Glauber dynamics of the Blume–Capel model on the honeycomb lattice with a site on every edge

Every site of the honeycomb lattice with a site on every edge (each corner site has 3 neighbours; each edge site has 2 neighbours) has a spin +, 0 or −. A configuration's weight has a factor 3/5 per bond that is ++ or −− (its inverse if +−). At rate 1 each site is redrawn given the rest. Bound the generator's least nonzero decay rate Δ, for all large periodic systems whose sides are multiples of 6 cells.

All bounds and ranges are rounded outwards (lower limits down, upper ones up). The percentage width comes from the printed bounds.

Dobrushin's bound. A one-site difference between two coupled copies heals at rate 1. It spreads to a neighbour no faster than its influence, the total variation by which it changes that neighbour's law. So Δ ≥ 1 − Σ influence. Throughout, outside neighbours are treated as independent, even if shared or adjacent, which only adds cases. A site's law, as one neighbour (the partner) changes, with one row for each value of its odds, up to symmetry:
other neighbours | odds +:0:− without the partner | odds if the partner is +, 0, − | influence (decimals rounded up)
corner site:
+− | 1:1:1 | 9:15:25, 1:1:1, 25:15:9 | 16/49
+0 | 9:15:25 | 81:225:625, 9:15:25, 1:1:1 | 944/2793
++ | 81:225:625 | 729:3375:15625, 81:225:625, 9:15:25 | 0.2818
edge site:
0 | 1:1:1 | 9:15:25, 1:1:1, 25:15:9 | 16/49
+ | 9:15:25 | 81:225:625, 9:15:25, 1:1:1 | 944/2793
With the largest influences rounded up, weighting corner and edge sites 11:9 multiplies each term by the neighbour's weight over the site's, and 1 − max((27/11)·0.338, (22/9)·0.338) gives Δ ≥ 0.170.

Pairs. Minus the generator is a sum H of projectors hₓ = 1 − (conditional average over site x), which commute unless adjacent, so H² ≥ H + Σ{h,h′} over bonds. Also {h,h′} ≥ −c(th + h′/t) for any t > 0, with c the two sites' maximal correlation given the rest. The largest distinct values:
their odds without each other | joint weights | c²
81:225:625, 9:15:25 | [[729,2025,5625], [3375,5625,9375], [15625,15625,15625]] | 0.0666
81:225:625, 1:1:1 | [[729,1215,2025], [3375,3375,3375], [15625,9375,5625]] | 0.0696
9:15:25, 9:15:25 | [[81,225,625], [225,375,625], [625,625,625]] | 0.0883
9:15:25, 1:1:1 | [[81,135,225], [225,225,225], [625,375,225]] | 0.0953
9:15:25, 25:15:9 | [[81,81,81], [225,135,81], [625,225,81]] | 0.0820
1:1:1, 1:1:1 | [[9,15,25], [15,15,15], [25,15,9]] | 256/2401
So c ≤ 16/49. Then weighting corner and edge sites 11:9 multiplies each term by the neighbour's weight over the site's, and 1 − max((27/11)·16/49, (22/9)·16/49) gives Δ ≥ 107/539.

The coefficient of h may depend on the other sites, which h leaves alone. An exact check shows {h,h′} + ah + a′h′ ≥ 0 with these a, listed by the site's odds without its partner, for partner +, 0, −:
corner site: 81:225:625 → 0.25, 0.21, 0.17; 9:15:25 → 0.27, 0.23, 0.26; 1:1:1 → 0.29, 0.23, 0.29; 25:15:9 → 0.26, 0.23, 0.27; 625:225:81 → 0.17, 0.21, 0.25
edge site: 9:15:25 → 0.37, 0.33, 0.37; 1:1:1 → 0.42, 0.37, 0.42; 25:15:9 → 0.37, 0.33, 0.37
Over its bonds, a site's a add up, in some of the tightest cases, to 0.17 + 2·0.29 = 0.75 amid ++− (corner); 2·0.23 + 0.29 = 0.75 amid +00 (corner); 0.26 + 0.23 + 0.26 = 0.75 amid +0− (corner); 2·0.29 + 0.17 = 0.75 amid +−− (corner); 0.33 + 0.42 = 0.75 amid +0 (edge); 0.37 + 0.37 = 0.74 amid +− (edge); 0.42 + 0.33 = 0.75 amid 0− (edge). The largest possible sum is 0.75, so Δ ≥ 0.25.

Clusters. A semidefinite program shares the products in H² among the bonds and the connected sets of k sites, so that each set's Σb{h,h′} + Σah is ≥ 0 for every boundary. Then Δ ≥ 1 − Σa, summed over the sets that contain a site.
k | shapes | boundary cases | Δ ≥ (each a constant) | Δ ≥ (each a depends on the neighbours) | unknowns in the latter | seconds
2 | 1 | 15 | 0.200 | 0.261 | 24 | 0.02
3 | 2 | 48 | 0.230 | 0.277 | 76 | 0.4
4 | 2 | 70 | 0.259 | 0.282 | 111 | 23
Without the positive products of non-neighbours, k = 4 gives 0.275.

Upper bound. Δ ≤ ⟨H²⟩/⟨H⟩ for any test function. Take Σεₓuₓ, with u = 1, 0, −1 on +, 0, − and ε alternating in sign, of size 4:3 on corner and edge sites. With dₓ = hₓuₓ, the ratio is 1 + 2Σ_bonds Re(ε*ε′)⟨dd′⟩/Σ_sites |ε|²⟨d²⟩. Each average lies between its extremes over all boundary conditions of a surrounding patch:
patch | ⟨d²⟩ corner | ⟨d²⟩ edge | ⟨dd′⟩ | Δ ≤
5 sites (0.01 s) | 0.489 to 0.53 | 0.538 to 0.573 | 0.145 to 0.16 | 0.357
10 sites (0.03 s) | 0.511 to 0.522 | 0.555 to 0.563 | 0.153 to 0.157 | 0.310
12 sites (0.2 s) | 0.514 to 0.52 | 0.556 to 0.562 | 0.153 to 0.157 | 0.308
Per cell, the last is 1 + (−144·0.153)/(32·0.52 + 27·0.562). So 0.282 ≤ Δ ≤ 0.308, a width of 8.4% of the upper bound.